TE gap above band 7 of a hexagonal photonic crystal of round holes, with plane group p6

Light in the plane of an infinite crystal obeys −∇·(∇H/ε) = (2πν)² H, for the field perpendicular to the plane, where ν is 1 over the vacuum wavelength. The cell is spanned by two unit vectors 120° apart. With centres in fractional coordinates, ε = 1 in discs of radius 0.15 centred at (0.1, 0.4), (0.3, 0.9), (0.4, 0.3), (0.6, 0.7), (0.7, 0.1) and (0.9, 0.6); and ε = 12 elsewhere. Bound max ν₇(k) and min ν₈(k) over the Brillouin zone.

Bounds, including that on |k|, are rounded outwards (lower ones down, upper ones up). So are the percentages that bound gap/midgap, which come from the printed bounds on ν.

Wave vectors are listed in the reciprocal basis, so exp(2πi G·r) is periodic for integers G = (h, j), and |G|² = (4/3)[h² + hj + j²]. The discs fill f = 6×π×0.15²/(√3/2) ≈ 0.4897 of the cell. So 1/ε has mean 0.5322 and Fourier coefficients (11/12) × f F S, where F = 2J₁(x)/x at x = 2π|G| × radius, and S is the mean of exp(−2πi G·r) over the centres. These are the first few, with each entry calculated from unrounded values:

G | G² | x | F | S | coefficient
(1, 0) | 4/3 | 1.09 | 0.859 | −0.103 | −0.0397
(1, 1) | 4 | 1.88 | 0.617 | −0.333 | −0.0923
(2, 0) | 16/3 | 2.18 | 0.514 | −0.064 | −0.0147
(1, 2) | 28/3 | 2.88 | 0.266 | 0.873 | 0.1041
(2, 1) | 28/3 | 2.88 | 0.266 | −0.333 | −0.0398
(3, 0) | 12 | 3.26 | 0.144 | 0.270 | 0.0174
(2, 2) | 16 | 3.77 | 0.013 | −0.206 | −0.0012

Write [g] for a function's matrix in the kept plane waves. Ritz's method, with [1/ε], gives upper bounds. By Cauchy–Schwarz, multiplication by a positive g is at least the operator that is [1/g]⁻¹ on those waves and 0 on the rest. Apply that to g = 1/ε − 1/c, with a constant c > 12. The omitted waves then decouple and see ε = c. So replacing [1/ε] by 1/c + [1/g]⁻¹ gives lower bounds, so long as each omitted wave has |k + G|² ≥ cν².

Symmetry and time reversal leave 1/6 of the zone, a triangle with corners Γ = (0, 0), K′ = (2/3, −1/3) and K = (1/3, 1/3). There |k| ≤ 0.667, so c = (least omitted |G| − 0.667)²/0.84², rounded down, serves up to ν = 0.84. The usual inverse rule, [ε]⁻¹, is the limit c → ∞, which has no such guarantee. Where a coarse search puts the edges:

waves | next G² | c | ν₇ at K′ | ν₈ at M = (1/2, 0) | ν₈ by the inverse rule | time
19 | 28/3 | 8.08 | ≤ 1.117, no lower bound | ≤ 1.156, no lower bound | 0.714 | 5 ms
61 | 76/3 | 27 | [0.602, 0.917] | [0.704, 0.887] | 0.732 | 20 ms
199 | 76 | 91.8 | [0.630, 0.779] | [0.734, 0.803] | 0.737 | 71 ms
595 | 676/3 | 291 | [0.634, 0.687] | [0.738, 0.775] | 0.740 | 0.8 s

With 595 waves, the symmetry points and corners have:

k | vacuum ν² | ν₇ | ν₈
Γ | 0, 4/3 (×6), 4 (×6) | [0.558, 0.620] | [0.792, 0.828]
M = (1/2, 0) | 1/3 (×2), 1 (×2), 7/3 (×4) | [0.611, 0.666] | [0.738, 0.775]
K′ | 4/9 (×3), 16/9 (×3), 28/9 (×6) | [0.634, 0.687] | [0.757, 0.794]

The quadratic form is convex in k. So on a triangle, the top Ritz value in the centre's seven lowest states is greatest at a corner, and bounds ν₇ from above. Five triangles give ν₇ ≤ 0.738:

corners | its ν there
Γ, (1/3, −1/6), (1/6, 1/6) | 0.636, 0.681, 0.679
(1/6, 1/6), (1/3, −1/6), (1/3, 1/12) | 0.671, 0.678, 0.681
(1/6, 1/6), (1/3, 1/12), K | 0.679, 0.679, 0.719
(1/3, −1/6), (1/2, 0), K | 0.705, 0.678, 0.738
(1/3, −1/6), K′, (1/2, 0) | 0.690, 0.721, 0.684

For ν₈, take the lower-bound form, replace it by its tangent in k at the centre, and add a large penalty, of rank seven, on its own seven lowest states there. The least eigenvalue is then at most ν₈², and concave in k, so it's least at a corner. Five triangles give ν₈ ≥ 0.727:

corners | its ν there
Γ, (1/3, −1/6), (1/6, 1/6) | 0.786, 0.748, 0.747
(1/6, 1/6), (1/3, −1/6), (1/3, 1/12) | 0.753, 0.750, 0.740
(1/6, 1/6), (1/3, 1/12), K | 0.748, 0.742, 0.741
(1/3, −1/6), (1/2, 0), K | 0.738, 0.735, 0.730
(1/3, −1/6), K′, (1/2, 0) | 0.741, 0.745, 0.727

Now bisect the worst cell repeatedly, each half keeping its parent's bound if that is better.

triangles | max ν₇ ≤ | min ν₈ ≥ | gap/midgap ≥ | time
1 + 1 | 0.789 | 0.702 | not proved | 0.4 s
5 + 5 | 0.738 | 0.727 | not proved | 2.2 s
20 + 20 | 0.690 | 0.737 | 6.5% | 8.4 s

So 0.690 < ν < 0.737 has no TE mode. Conversely ν₇ ≥ 0.634 at K and ν₈ ≤ 0.775 at M = (1/2, 0), which encloses both edges and limits the ratio to 20.1%. Before rounding, the cutoff's uncertainty in those two levels makes up 96% of the enclosures' combined width. Those two Ritz states hold 78% and 82% of their electric energy where ε = 12.

With 301 waves and other sizes:

radius | max ν₇ | min ν₈
0.12 | [0.554, 0.579] | [0.627, 0.671]
0.14 | [0.596, 0.652] | [0.696, 0.748]
0.16 | [0.684, 0.863] | [0.776, 0.837]